Which orbitals give the best lower bound from a few operators: 4 electrons in 4 orbitals of the molecule CC(=O)OCl with its C1–H6, C1–H7 and C1–H8 bonds stretched to 2.00 Å

The molecule C₂H₃ClO₂ (SMILES CC(=O)OCl, with its heavy atoms numbered from the left), with its C1–H6, C1–H7 and C1–H8 bonds stretched from 1.09 to 2.00 Å. We keep 4 electrons in 4 atom-centred combinations of RHF/6-31G orbitals, and freeze the other 44. They are 1 = sp(C1→H6), 2 = s(H6), 3 = p(C1), 4 = s(H8).

Let a_p and b_p remove an up and a down electron from orbital p, and E_pq = a_p†a_q + b_p†b_q. Then H = Σ h_pq E_pq + ½ Σ (pq|rs) (E_pq E_rs − δ_qr E_ps) is defined by these rounded integrals, with h_pq = h_qp and (pq|rs) = (qp|rs) = (rs|pq). Any others are set to zero. That can drop small repulsion integrals. With that and the rounding, this H is only a model of the active space. Energies are in millihartree.
h11 = −1858, h22 = −1183, h33 = −1562, h44 = −1215, h12 = −90, h13 = −47, h14 = −65, h23 = 26, h24 = −25, h34 = −70
(11|11) = 662, (11|22) = 327, (11|33) = 555, (11|44) = 273, (22|22) = 538, (22|33) = 298, (22|44) = 175, (33|33) = 603, (33|44) = 287, (44|44) = 639
(12|12) = 14, (13|13) = 91, (14|14) = 4, (23|23) = 10, (24|24) = 2, (34|34) = 7
(11|12) = −37, (11|13) = −3, (11|14) = −13, (11|23) = 14, (11|24) = 14, (11|34) = −16, (22|12) = −16, (22|13) = −26, (22|14) = −2, (22|23) = 5, (22|24) = −3, (22|34) = −5, (33|12) = −16, (33|13) = 19, (33|14) = −3, (33|23) = 25, (33|24) = 14, (33|34) = −15, (44|12) = −6, (44|13) = 46, (44|14) = −9, (44|23) = 8, (44|24) = −8, (44|34) = −8
(12|14) = 5, (13|14) = −4, (13|23) = 9, (13|34) = 7, (14|34) = 2

E₀ is the lowest energy of this finite-basis H for 4 electrons with total spin 0. ⟨H⟩ is linear in the moments γ_pq = ⟨E_pq⟩ and Γ(pq|rs) = ⟨E_pq E_rs⟩ − δ_qr γ_ps, the spin-free one- and two-electron reduced density matrices (RDMs). As H is real, we can take the state to be real, with γ_pq = γ_qp and Γ(pq|rs) = Γ(rs|pq) = Γ(qp|sr). Minimizing ⟨H⟩ over all values of the moments that meet a chosen set of necessary conditions is a semidefinite program, and gives a lower bound (the variational 2-RDM method, or bootstrap).

Our operators are the excitations E_pq, the triplet excitations M_pq = √6 b_p†a_q, the singlet pairs S_pq = b_q a_p + b_p a_q, the triplet pairs T_pq = √6 a_q a_p, the hole pairs S† and T†, and c_p = √2 a_p and c†. The square roots only clear fractions. Averaging a state over all directions of its spin leaves γ and Γ unchanged, so we always do so, for trial states too. Then γ and Γ determine the averages of our operators' products. Normal ordering gives
⟨S_pq†S_rs⟩ = Γ(pr|qs) + Γ(ps|qr)
⟨T_pq†T_rs⟩ = Γ(pr|qs) − Γ(ps|qr)
For holes, add 2δ_pq w_rs + 2δ_rs w_pq − δ_ps w_rq − δ_rq w_ps to each Γ(pq|rs), where w = δ − γ.

The N-representability conditions that we impose are:
- Sum rules, two for the number of electrons and one for the total spin: Σ γ_pp = 4, Σ_r Γ(pq|rr) = 3γ_pq and Σ_r Γ(pr|rq) = 0.
- Box bounds: 0 ≤ γ_pp ≤ 2, 0 ≤ Γ(pp|qq) ≤ 4, and any other γ is within ±1 and Γ within ±2.
- ⟨A†A⟩ ≥ 0 for each single operator A above.
- The square O†O has ⟨O†O⟩ ≥ 0 for every real combination O of the operators in a chosen basis, so that their moment matrix ⟨A†B⟩ is positive semidefinite. It has a block for each type of operator, and the constant 1 counts as type E. Complete blocks give the P (S, T), Q (S†, T†) and G (E, M) conditions.

This H is small enough to diagonalize, so we do that first. To make a trial state, we take the main kets of the exact lowest state, and optimize and round their amplitudes. This trial state, which we don't normalize, gives an upper bound. In its kets, pq creates the singlet pair a_p†b_q† + a_q†b_p†, and pp creates a_p†b_p†.
ψ = 100|11 34⟩ + 85|12 34⟩ − 69|11 24⟩ + 57|11 33⟩ − 50|11 23⟩ + 50|11 44⟩ + 41|12 33⟩ + 37|12 44⟩ + 27|14 22⟩ + 27|14 33⟩ + 24|22 34⟩ + 23|13 24⟩ − 20|13 44⟩ + 20|24 33⟩ + 18|13 22⟩ + 16|11 22⟩ + 14|22 33⟩ − 13|23 44⟩ + 11|22 44⟩
Its energy is U ≈ −4383.503, and its correlation energy, counted from the determinant of its most occupied natural orbitals, is 67. The orbitals hold 1.49, 0.69, 0.90 and 0.92 electrons. By the gap we mean U minus the lower bound, and by a gain or loss a rise or fall of the lower bound. We also solve with complete blocks beforehand, and use that bound and E₀ to judge our progress and decide when to stop.

We start with these operators in the basis:
Complete blocks: E, M
The bound is then −4397.70.

A complete block is the same condition in any orbitals, but a few operators are not, and nor are the box bounds. We add up to 8 operators in these orbitals, and then start again in delocalized orbitals and localized orbitals that span the same space. To set that budget, we made a first run in each set of orbitals, not shown here. Each could go past 8 operators while its gap was still large, but had to stop once it had 20 or more. They added 10, 11 and 8 respectively. We took the smallest number, but at least 8. At each step we look for single operators or small groups that would rule out the current minimizer, and shortlist them, mainly by cheap estimates that use ψ. We try each candidate by solving again, and keep the one that raises the bound most per operator. Those that we show or work through are picked afterwards: the winner, and a sample that favours large gains and violations. Choices are made before rounding, and ties or very near ties are broken arbitrarily. Gains, losses and computed bounds follow from the rounded gaps, so a very small gain or loss shows as zero. Moments, matrix entries, weights and other diagnostics are each rounded from unrounded values, so they can disagree in the last digits, or show as zero when small. Numbers are computed in floating point unless they are called proved. Proved bounds are rounded outwards, and the windows between them come from the printed numbers, as do percentages. By the minimizer we mean the optimal moments, taken near their analytic centre if they aren't unique.

The dual solution is a certificate: it writes ⟨H⟩ as the bound plus nonnegative terms, such as weighted squares. A term's slack is its value in ψ, so the slacks add up to the gap and show where the bound, or ψ, falls short. In a tight certificate, an operator's square can therefore have a large weight only if the operator nearly annihilates ψ. A certificate's split into squares isn't unique, so squares that we quote in different places can come from different splits. If a square averages to −v at the minimizer, forcing it up to zero should raise the bound by about kv²/2, where k is its stiffness. A new operator often gains more than that, since it allows other squares too. One extra solve gives the stiffness of every square: 1/k = gᵀ(∇²Φ)⁻¹g, where g is the gradient of that average with respect to the independent moments, and Φ = −μ Σ log det is the interior-point solver's barrier, summed over the blocks and scalar inequalities, at the central path's point with μ = gap/200.

Step 1. The gap is 14.20. We try 20 candidates, and show 9.
Slack in each block or other part of the certificate, leaving out any that rounds to zero: E 7.0, M 7.2.
Terms with most slack, taking at most one from each block: the square of M13 − 0.67 M12 + 0.48 M23 − 0.34 M31 + … with weight 19 has 4.1; the square of E33 − 0.99 E13 + 0.63 E22 − 1.57 + … with weight 23 has 3.3.
(a) The minimizer has Γ(12|32) = −0.182 (−0.12 in ψ; coefficient 0 in ⟨H⟩), Γ(22|22) = 0.077 (0.100 in ψ), Γ(11|33) = 1.29 and Γ(13|31) = −0.66. For O = S22 + 0.5 S13,
⟨O†O⟩ = 2Γ(22|22) + 0.25[Γ(11|33) + Γ(13|31)] + 2Γ(12|32) = 0.154 + 0.158 − 0.364 = −0.052, against 0.10 in ψ.
Adding S13 and S22 would give the enlarged matrix the lowest eigenvalue −0.042, whose eigenvector's square has stiffness 890, which suggests a gain of 0.78. They gain 0.71.
(b) The minimizer has Γ(13|13) = −0.20 (−0.07 in ψ; coefficient 91 in ⟨H⟩, counting every term with this moment) and Γ(11|11) = 1.00 (1.06 in ψ). For A = S11†, B = S33† and C = S12†,
⟨A†A⟩ = 4 − 4γ11 + 2Γ(11|11) = 0.01
⟨A†B⟩ = 2Γ(13|13) = −0.41, ⟨B†B⟩ = 4 − 4γ33 + 2Γ(33|33) = 0.79
⟨A†C⟩ = −2γ12 + 2Γ(11|12) = −0.14, ⟨B†C⟩ = 2Γ(13|23) = −0.03, ⟨C†C⟩ = 2 − γ11 − γ22 + Γ(11|22) + Γ(12|21) = 0.77
So O = A + 0.4B + 0.2C has ⟨O†O⟩ = −0.22, against 0.094 in ψ.
Adding S11†, S12† and S33† would give eigenvalue −0.19 and stiffness 520, so we expect 9.4. They gain 6.79.
(c) The minimizer has Γ(13|13) = −0.20 (−0.07 in ψ; coefficient 91 in ⟨H⟩) and Γ(11|11) = 1.00 (1.06 in ψ). For A = S11†, B = S33† and C = S34†,
⟨A†A⟩ = 4 − 4γ11 + 2Γ(11|11) = 0.01
⟨A†B⟩ = 2Γ(13|13) = −0.41, ⟨B†B⟩ = 4 − 4γ33 + 2Γ(33|33) = 0.79
⟨A†C⟩ = 2Γ(13|14) = 0.14, ⟨B†C⟩ = −2γ34 + 2Γ(33|34) = −0.81, ⟨C†C⟩ = 2 − γ33 − γ44 + Γ(33|44) + Γ(34|43) = 1.35
So O = A + 0.6B + 0.2C has ⟨O†O⟩ = −0.28, against 0.17 in ψ.
Adding S11†, S33† and S34† would give eigenvalue −0.20 and stiffness 380, so we expect 7.6. They gain 4.95.
Gains from other candidates: S11, S33 and S34 → 3.06; S22, S34 and S44 → 2.26; S33 and S34 → 0.07; S11† and S12† → 0.22; S11† and S24† → 1.07; S11† and S33† → 3.93.
We keep S11†, S12† and S33†. The new certificate has S33† in the square of S11† + 0.25 S33† + 0.25 S12†, with weight 54, and its cross terms with S33† supply 54 of the coefficient 91 of Γ(13|13) in ⟨H⟩.

Step 2. The gap is 7.41. We try 17 candidates, and show 7.
Terms with most slack: the square of S11† + 0.25 S33† + 0.25 S12† with weight 54 has 2.1; the square of M33 − 0.95 M12 + 0.91 M44 + 0.84 M32 + … with weight 13 has 1.6.
The off-diagonal moments that lower the minimizer's energy most, relative to ψ, are Γ(13|13) = −0.11 (−0.07 in ψ; coefficient 91 in ⟨H⟩), Γ(11|12) = 0.587 (0.564 in ψ; coefficient −74 in ⟨H⟩), Γ(12|12) = 0.09 (0.16 in ψ; coefficient 14 in ⟨H⟩) and Γ(23|33) = −0.196 (−0.182 in ψ; coefficient 50 in ⟨H⟩).
add | lowest eigenvector of the enlarged matrix | eigenvalue −v | eigenvector's square in ψ | k | kv²/2 | gain
S11, S12, S22 | 0.7 S22 − 0.6 S12 + 0.3 S11 | −0.058 | 0.029 | 1000 | 1.7 | 1.58
S22, S34, S44 | 0.8 S44 + 0.4 S22 − 0.4 S34 | −0.037 | 0.029 | 150 | 0.10 | 0.12
S13† | 0.9 S11† + 0.3 S12† + 0.2 S33† − 0.2 S13† | −0.0045 | 0.022 | 10000 | 0.10 | 0.17
S22†, S34†, S44† | 0.6 S11† + 0.4 S12† + 0.4 S34† + 0.4 S44† + … | −0.090 | 0.036 | 170 | 0.69 | 1.89
S24† | S11† + 0.2 S33† + 0.2 S12† − 0.09 S24† | −0.0037 | 0.030 | 13000 | 0.09 | 0.15
S34† | 0.9 S11† + 0.4 S33† + 0.2 S34† + 0.2 S12† | −0.042 | 0.023 | 910 | 0.80 | 1.35
S34†, S44† | 0.7 S11† + 0.4 S34† + 0.4 S33† + 0.3 S44† + … | −0.073 | 0.030 | 250 | 0.67 | 1.61
We keep S34†, which puts a singlet pair into p(C1) and s(H8). To see why S33† and S34† go together, note that S33†|12 44⟩ = −S34†|12 34⟩. These kets have amplitudes 37 and 85 in ψ, so they cancel in S33† + 0.44 S34†. Its square averages to 0.45 in ψ, against 0.86 for S33† alone. The new certificate has S34† in the square of S11† + 0.33 S33† + 0.27 S12† + 0.12 S34†, with weight 57.

In tables, O combines the new operators, and perhaps some already in the basis, so that its square has a negative average at the minimizer.

Steps 3 to 6, showing only what we keep:
step | gap | add | O | ⟨O†O⟩ | in ψ | gain
3 | 6.06 | S23† | S11† + 0.8 S33† − 0.4 S23† + 0.3 S34† | −0.027 | 0.057 | 0.60
4 | 5.46 | S24† | S11† + 0.5 S33† − 0.3 S23† − 0.2 S24† + 0.2 S34† | −0.013 | 0.018 | 0.38
5 | 5.08 | S13† | S13† + 0.4 S23† + 0.2 S34† | −0.0075 | 0.013 | 0.33
6 | 4.75 | S22† | S12† + 0.7 S22† + 0.5 S11† + 0.4 S13† | −0.021 | 0.014 | 0.29

With 8 operators added, the bound is −4387.96 and the gap is 4.46.

The sum-of-squares certificate for the conditions that we chose, rounded to rational numbers and verified in exact arithmetic, proves E₀ ≥ −4387.96. These are some of its main squares:
weight | operator | slack
459 | E22 + 0.64 E11 + 0.55 E33 − 2.19 + … | 0.94
178 | E33 + 0.78 E11 − 0.35 E12 − 1.78 + … | 0.58
24 | M44 + 0.51 M14 + 0.49 M33 + 0.44 M13 + … | 0.52

With the trial state, we have proved −4387.96 ≤ E₀ ≤ −4383.50, a window of 4.46, or 6.7% of ψ's correlation energy. Our earlier diagonalization gave E₀ ≈ −4383.62, so the lower bound is off by 4.34 and the upper by 0.12.

Now take delocalized orbitals. In terms of the first set of orbitals χ, they are:
1 = σ(C1–H6) ≈ 0.88χ1 + 0.38χ2 + 0.06χ3 + 0.29χ4
2 = σ(H6–C1–H8) ≈ 0.06χ1 + 0.42χ2 − 0.67χ3 − 0.60χ4
3 = σ*(C1–H6) + σ*(C1–H8) ≈ 0.46χ1 − 0.64χ2 + 0.17χ3 − 0.59χ4
4 = σ*(C1–H6) − σ*(C1–H8) ≈ 0.12χ1 − 0.52χ2 − 0.72χ3 + 0.45χ4
The integrals are rounded afresh, so E₀ may change a little:
h11 = −1813, h22 = −1423, h33 = −1276, h44 = −1307, h12 = 23, h13 = −207, h14 = −18, h23 = 22, h24 = −193, h34 = 25
(11|11) = 486, (11|22) = 363, (11|33) = 387, (11|44) = 419, (22|22) = 360, (22|33) = 357, (22|44) = 375, (33|33) = 406, (33|44) = 387, (44|44) = 440
(12|12) = 73, (13|13) = 84, (14|14) = 53, (23|23) = 84, (24|24) = 108, (34|34) = 101
(11|12) = 4, (11|13) = 107, (11|14) = 12, (11|23) = −27, (11|24) = 95, (11|34) = 8, (22|12) = −27, (22|13) = 29, (22|14) = 9, (22|23) = 22, (22|24) = 24, (22|34) = −33, (33|12) = −14, (33|13) = 41, (33|24) = 2, (33|34) = −2, (44|13) = 53, (44|14) = 7, (44|23) = −12, (44|24) = 68, (44|34) = 2
(12|13) = −9, (12|14) = 22, (12|23) = −41, (12|24) = 12, (12|34) = 68, (13|14) = 8, (13|23) = −13, (13|24) = 67, (13|34) = −6, (14|23) = 32, (14|24) = 6, (14|34) = −9, (23|24) = −32, (23|34) = −73, (24|34) = 8

As before, we first diagonalize H, solve with complete blocks, and make a trial state:
ψ = 50|11 22⟩ − 9|11 33⟩ − 8|11 44⟩ + 4|12 34⟩ − 4|22 33⟩ + 3|11 34⟩ − 3|22 44⟩ + 2|33 44⟩ − |12 33⟩ − |13 22⟩ − |13 24⟩
Its energy is U ≈ −4385.274, and its correlation energy, counted from its first ket, is 65. The orbitals hold 1.95, 1.85, 0.11 and 0.09 electrons.

With the same starting basis, the bound is −4400.58.

Step 1. The gap is 15.31. We try 22 candidates, and show 7.
Slack by part: single operators 0.2, E 7.4, M 7.7.
(a) The minimizer has Γ(22|44) = 0.00 (0.04 in ψ) and Γ(24|42) = 0.002 (−0.011 in ψ; coefficient 108 in ⟨H⟩). For A = T24, B = T13 and C = T23,
⟨A†A⟩ = Γ(22|44) − Γ(24|42) = 0
⟨A†B⟩ = Γ(12|34) − Γ(14|32) = −0.042, ⟨B†B⟩ = Γ(11|33) − Γ(13|31) = 0.17
⟨A†C⟩ = Γ(22|34) − Γ(23|42) = −0.005, ⟨B†C⟩ = Γ(12|33) − Γ(13|32) = 0.06, ⟨C†C⟩ = Γ(22|33) − Γ(23|32) = 0.06
So O = A + 0.3B − 0.2C has ⟨O†O⟩ = −0.013, against 0.012 in ψ.
Adding T13, T23 and T24 would give eigenvalue −0.011 and stiffness 1200, so we expect 0.07. They gain 0.12.
(b) The minimizer has Γ(13|13) = −0.37 (−0.16 in ψ; coefficient 84 in ⟨H⟩) and Γ(14|14) = −0.32 (−0.12 in ψ; coefficient 53 in ⟨H⟩). For A = S11†, B = S22†, C = S33† and D = S44†,
⟨A†A⟩ = 4 − 4γ11 + 2Γ(11|11) = 0.13
⟨A†B⟩ = 2Γ(12|12) = 0.01, ⟨B†B⟩ = 4 − 4γ22 + 2Γ(22|22) = 0.31
⟨A†C⟩ = 2Γ(13|13) = −0.75, ⟨B†C⟩ = 2Γ(23|23) = −0.90, ⟨C†C⟩ = 4 − 4γ33 + 2Γ(33|33) = 3.65
⟨A†D⟩ = 2Γ(14|14) = −0.65, ⟨B†D⟩ = 2Γ(24|24) = −0.87, ⟨C†D⟩ = 2Γ(34|34) = 0.01, ⟨D†D⟩ = 4 − 4γ44 + 2Γ(44|44) = 3.71
So O = A + 0.9B + 0.4C + 0.4D has ⟨O†O⟩ = −0.81, against 0.28 in ψ.
Adding S11†, S22†, S33† and S44† would give eigenvalue −0.39 and stiffness 90, so we expect 6.8. They gain 7.30.
Gains from other candidates: S11, S22, S33 and S44 → 5.94; S11†, S22† and S33† → 1.96; S11†, S33† and S44† → 3.76; T13 and T24 → 0.09; T13† and T24† → 0.09.
We keep S11†, S22†, S33† and S44†. Note that S22†|11 44⟩ = S44†|11 22⟩. These kets have amplitudes −8 and 50 in ψ, so they cancel in S22† + 0.16 S44†. Its square averages to 0.15 in ψ, against 0.24 for S22† alone. The new certificate has S44† in the square of S11† + 0.58 S22† + 0.23 S33† + 0.19 S44†, with weight 29, and its cross terms with S44† supply 22 of the coefficient 53 of Γ(14|14) in ⟨H⟩.

Step 2. The gap is 8.01. We try 16 candidates.
Terms with most slack: the square of M13 − 0.9 M11 + 0.65 M24 − 0.17 M42 + … with weight 23 has 2.0; the square of E24 + 0.37 E13 + 0.24 E44 + 0.24 E42 + … with weight 111 has 1.9; the square of S11† + 0.58 S22† + 0.23 S33† + 0.19 S44† with weight 29 has 0.7.
Off the diagonal, the energy is lowered most by Γ(13|13) = −0.21 (−0.16 in ψ; coefficient 84 in ⟨H⟩), Γ(11|24) = −0.017 (0.004 in ψ; coefficient 190 in ⟨H⟩), Γ(34|34) = 0.02 (0.06 in ψ; coefficient 101 in ⟨H⟩) and Γ(24|24) = −0.328 (−0.294 in ψ; coefficient 108 in ⟨H⟩).
As a check, we then solve for each operator not yet in block S†, with these gains: S12† → 0.49; S13† → 1.32; S14† → 0.23; S23† → 0.55; S24† → 0.44; S34† → 0.32.
The best of these is also the best of our candidates. We keep S13†. Since S13† puts an electron into the nearly full σ(C1–H6), it nearly annihilates ψ, and its square averages to only 0.034 there. The new certificate has S13† in the square of S11† + 0.75 S13† + 0.55 S22† + 0.2 S33† + …, with weight 32, and its cross terms with S13† supply −115 of the coefficient −414 of γ13 in ⟨H⟩.

Step 3. The gap is 6.69. We try 10 candidates, and show 6.
Slack by part: E 3.9, M 1.5, S† 1.3.
add | eigenvector | −v | in ψ | k | kv²/2 | gain
S22, S33, S44 | 0.8 S44 + 0.6 S33 + 0.2 S22 | −0.086 | 0.034 | 45 | 0.17 | 0.14
S22, S44 | S44 + 0.2 S22 | −0.025 | 0.016 | 120 | 0.04 | 0.03
S12† | 0.5 S12† + 0.5 S11† + 0.5 S22† + 0.4 S13† + … | −0.019 | 0.014 | 1500 | 0.27 | 0.48
S12†, S23†, S24† | 0.6 S11† + 0.4 S24† − 0.4 S23† + 0.4 S13† + … | −0.058 | 0.010 | 490 | 0.82 | 1.29
S14† | 0.6 S11† − 0.6 S14† + 0.4 S13† + 0.4 S22† + … | −0.014 | 0.018 | 1800 | 0.18 | 0.31
S24† | 0.6 S11† + 0.6 S13† + 0.5 S24† + 0.3 S22† + … | −0.031 | 0.0078 | 1400 | 0.67 | 0.87
We keep S24†.

Steps 4 and 5, showing only what we keep:
step | gap | add | O | ⟨O†O⟩ | in ψ | gain
4 | 5.82 | S12† | S11† + S22† + 0.9 S12† + 0.3 S33† + 0.3 S44† | −0.032 | 0.053 | 0.32
5 | 5.50 | S34† | S12† + 0.14 S34† − 0.04 S33† | −0.0046 | 0.0048 | 0.10

With 8 operators added, the bound is −4390.67 and the gap is 5.40.

The sum-of-squares certificate for the conditions that we chose, rounded to rational numbers and verified in exact arithmetic, proves E₀ ≥ −4390.68. These are some of its main squares:
weight | operator | slack
143 | E12 − 0.73 E23 + 0.64 E34 + 0.55 + … | 1.1
130 | E24 + 0.64 E13 − 0.31 E33 + 0.51 + … | 1.5
32 | S11† + 0.78 S13† + 0.69 S22† + 0.29 S24† + … | 0.5
Since E12 puts an electron into the nearly full σ(C1–H6), it nearly annihilates ψ, and its square averages to only 0.078 there.

With the trial state, we have proved −4390.68 ≤ E₀ ≤ −4385.27, a window of 5.41, or 8.3% of ψ's correlation energy. Our earlier diagonalization gave E₀ ≈ −4386.34, so the lower bound is off by 4.34 and the upper by 1.07.

Now take localized orbitals. In terms of the first set of orbitals χ, they are:
1 = σ(C1–H6) ≈ 0.88χ1 + 0.41χ2 + 0.24χ4
2 = σ(H6–C1–H8) ≈ 0.40χ2 − 0.67χ3 − 0.62χ4
3 = σ*(C1–H6) ≈ 0.41χ1 − 0.82χ2 − 0.39χ3 − 0.10χ4
4 = σ*(C1–H8) ≈ 0.24χ1 − 0.09χ2 + 0.63χ3 − 0.74χ4
The integrals are rounded afresh, so E₀ may change a little:
h11 = −1808, h22 = −1429, h33 = −1266, h44 = −1317, h12 = 51, h13 = −167, h14 = −122, h23 = −109, h24 = 161, h34 = 16
(11|11) = 487, (11|22) = 358, (11|33) = 420, (11|44) = 384, (22|22) = 370, (22|33) = 324, (22|44) = 410, (33|33) = 506, (33|44) = 304, (44|44) = 506
(12|12) = 67, (13|13) = 83, (14|14) = 54, (23|23) = 57, (24|24) = 136, (34|34) = 18
(11|12) = 5, (11|13) = 88, (11|14) = 57, (11|23) = 39, (11|24) = −96, (11|34) = −17, (22|12) = −37, (22|13) = 29, (22|14) = 18, (22|23) = 34, (22|24) = 2, (22|34) = −8, (33|12) = 55, (33|13) = 24, (33|14) = 26, (33|23) = −27, (33|24) = −89, (33|34) = −10, (44|12) = −74, (44|13) = 51, (44|14) = 31, (44|23) = 62, (44|24) = 26, (44|34) = −7
(12|13) = 3, (12|14) = −28, (12|23) = −22, (12|24) = −29, (12|34) = −6, (13|14) = 14, (13|23) = 45, (13|24) = −29, (13|34) = −8, (14|23) = 7, (14|24) = −48, (23|24) = −11, (23|34) = −19, (24|34) = 27

As before, we first diagonalize H, solve with complete blocks, and make a trial state:
ψ = 200|11 22⟩ − 50|11 44⟩ − 18|11 33⟩ − 18|22 33⟩ − 17|12 44⟩ + 15|12 33⟩ − 9|22 44⟩ + 9|33 44⟩ − 5|13 22⟩ + 5|13 24⟩ − 4|14 22⟩ + 3|13 44⟩ + 2|14 33⟩ − 2|22 34⟩
Its energy is U ≈ −4386.222, and its correlation energy, counted from its first ket, is 67. The orbitals hold 1.95, 1.84, 0.06 and 0.15 electrons.

With the same starting basis, the bound is −4400.53.

Steps 1 and 2, showing only what we keep:
step | gap | add | O | ⟨O†O⟩ | in ψ | gain
1 | 14.31 | S11†, S22†, S33†, S44† | S11† + S22† + 0.4 S44† + 0.3 S33† | −0.88 | 0.11 | 7.37
2 | 6.94 | S14† | S11† + S14† + 0.8 S22† + 0.3 S44† + 0.2 S33† | −0.077 | 0.056 | 1.07

Step 3. The gap is 5.87. We try 7 candidates, and show 4.
Slack by part: E 2.7, M 2.2, S† 1.0.
(a) The minimizer has Γ(12|14) = 0.024 (0.000 in ψ; coefficient −56 in ⟨H⟩) and γ14 = −0.020 (−0.035 in ψ; coefficient −244 in ⟨H⟩). For A = S24†, B = S11†, C = S14† and D = S33†,
⟨A†A⟩ = 2 − γ22 − γ44 + Γ(22|44) + Γ(24|42) = 0.036
⟨A†B⟩ = 2Γ(12|14) = 0.049, ⟨B†B⟩ = 4 − 4γ11 + 2Γ(11|11) = 0.096
⟨A†C⟩ = −γ12 + Γ(12|44) + Γ(14|42) = 0.022, ⟨B†C⟩ = −2γ14 + 2Γ(11|14) = −0.013, ⟨C†C⟩ = 2 − γ11 − γ44 + Γ(11|44) + Γ(14|41) = 0.025
⟨A†D⟩ = 2Γ(23|43) = 0.03, ⟨B†D⟩ = 2Γ(13|13) = −0.47, ⟨C†D⟩ = 2Γ(13|43) = −0.01, ⟨D†D⟩ = 4 − 4γ33 + 2Γ(33|33) = 3.83
So O = A − 0.9B − 0.7C − 0.1D has ⟨O†O⟩ = −0.063, against 0.013 in ψ.
Adding S24† would give eigenvalue −0.034 and stiffness 740, so we expect 0.43. It gains 0.62.
(b) The minimizer has Γ(34|34) = −0.033 (0.02 in ψ; coefficient 18 in ⟨H⟩), Γ(22|22) = 1.81, Γ(23|23) = −0.21, Γ(24|24) = −0.48, Γ(33|33) = 0.06 and Γ(44|44) = 0.15. For O = S44 + 0.9 S33 + 0.4 S22,
⟨O†O⟩ = 2Γ(44|44) + 1.62Γ(33|33) + 0.32Γ(22|22) + 3.6Γ(34|34) + 1.6Γ(24|24) + 1.44Γ(23|23) = 0.30 + 0.10 + 0.58 − 0.12 − 0.77 − 0.30 = −0.21, against 0.079 in ψ.
Adding S22, S33 and S44 would give eigenvalue −0.11 and stiffness 37, so we expect 0.22. They gain 0.22.
Gains from other candidates: S12† → 0.08; S13† → 0.34.
We keep S24†, which puts a singlet pair into σ(H6–C1–H8) and σ*(C1–H8). The new certificate has S24† in the square of S11† + 0.71 S22† + 0.7 S14† − 0.39 S24† + …, with weight 25, and its cross terms with S24† supply −39 of the coefficient −56 of Γ(12|14) in ⟨H⟩.

Step 4. The gap is 5.25. We try 4 candidates, and show 3.
Terms with most slack: the square of E24 − 0.77 E23 + 0.48 E43 − 0.46 E12 + … with weight 42 has 1.5; the square of M13 − 0.59 M24 − 0.54 M11 + 0.46 M14 + … with weight 17 has 0.7.
add | eigenvector | −v | in ψ | k | kv²/2 | gain
S12† | 0.9 S12† − 0.4 S14† + 0.3 S11† + 0.1 S24† + … | −0.0073 | 0.0046 | 4300 | 0.11 | 0.16
S13† | 0.6 S13† + 0.5 S22† + 0.5 S11† − 0.3 S24† + … | −0.023 | 0.017 | 2000 | 0.53 | 0.65
S34† | 0.7 S11† + 0.5 S22† + 0.4 S14† + 0.03 S34† + … | −0.0012 | 0.013 | 23000 | 0.02 | 0.04
We keep S13†, which puts a singlet pair into σ(C1–H6) and σ*(C1–H6). The new certificate has S13† in the square of S11† + 0.79 S22† + 0.63 S14† + 0.61 S13† + 0.2 S33† + …, with weight 23, and its cross terms with S13† supply −67 of the coefficient −334 of γ13 in ⟨H⟩.

Step 5. The gap is 4.60. We try 3 candidates, and show 2.
The minimizer has Γ(11|22) = 3.58 (3.62 in ψ) and Γ(11|24) = 0.026 (−0.003 in ψ; coefficient −192 in ⟨H⟩). For A = S12†, B = S14†, C = S22† and D = S44†,
⟨A†A⟩ = 2 − γ11 − γ22 + Γ(11|22) + Γ(12|21) = 0.0317
⟨A†B⟩ = −γ24 + Γ(11|24) + Γ(12|41) = 0.0161, ⟨B†B⟩ = 2 − γ11 − γ44 + Γ(11|44) + Γ(14|41) = 0.027
⟨A†C⟩ = −2γ12 + 2Γ(12|22) = −0.045, ⟨B†C⟩ = 2Γ(12|42) = −0.025, ⟨C†C⟩ = 4 − 4γ22 + 2Γ(22|22) = 0.305
⟨A†D⟩ = 2Γ(14|24) = 0.288, ⟨B†D⟩ = −2γ14 + 2Γ(14|44) = 0.062, ⟨C†D⟩ = 2Γ(24|24) = −0.931, ⟨D†D⟩ = 4 − 4γ44 + 2Γ(44|44) = 3.67
So O = A − 0.5B − 0.4C − 0.18D has ⟨O†O⟩ = −0.011, against 0.013 in ψ.
Adding S12† would give eigenvalue −0.010 and stiffness 3900, so we expect 0.20. It gains 0.28.
Gains from other candidates: S23† → 0.06.
We keep S12†, which puts a singlet pair into σ(C1–H6) and σ(H6–C1–H8). Note that S12†|12 33⟩ = −S33†|11 22⟩. These kets have amplitudes 15 and 200 in ψ, so they cancel in S12† + 0.075 S33†. Its square averages to 0.031 in ψ, against 0.051 for S12† alone. The new certificate has S12† in the square of S12† − 0.46 S14† + 0.3 S11† + 0.08 S33† + …, with weight 43, and its cross terms with S12† supply 14 of the coefficient 90 of Γ(13|23) in ⟨H⟩.

With 8 operators added, the bound is −4390.54 and the gap is 4.32.

The sum-of-squares certificate for the conditions that we chose, rounded to rational numbers and verified in exact arithmetic, proves E₀ ≥ −4390.55. These are some of its main squares:
weight | operator | slack
151 | E24 + 0.57 E44 − 0.5 E12 − 0.86 + … | 0.79
104 | E13 + 0.54 E23 − 0.41 E12 + 0.31 E44 + … | 0.28
64 | E12 − 0.76 E23 − 0.73 E44 + 0.78 + … | 0.64

With the trial state, we have proved −4390.55 ≤ E₀ ≤ −4386.22, a window of 4.33, or 6.5% of ψ's correlation energy. Our earlier diagonalization gave E₀ ≈ −4386.45, so the lower bound is off by 4.10 and the upper by 0.23.

Each set of orbitals has its own trial state, and complete blocks would leave them gaps of 1.934, 2.973 and 2.161. So to compare them, we give how far each gap is above that:
operators added, at most | atom-centred orbitals | delocalized orbitals | localized orbitals
0 | 12.27 | 12.34 | 12.15
2 | 12.27 | 12.34 | 12.15
3 | 5.48 | 12.34 | 12.15
5 | 3.53 | 3.72 | 3.71
6 | 3.15 | 2.85 | 3.09
8 | 2.53 | 2.43 | 2.16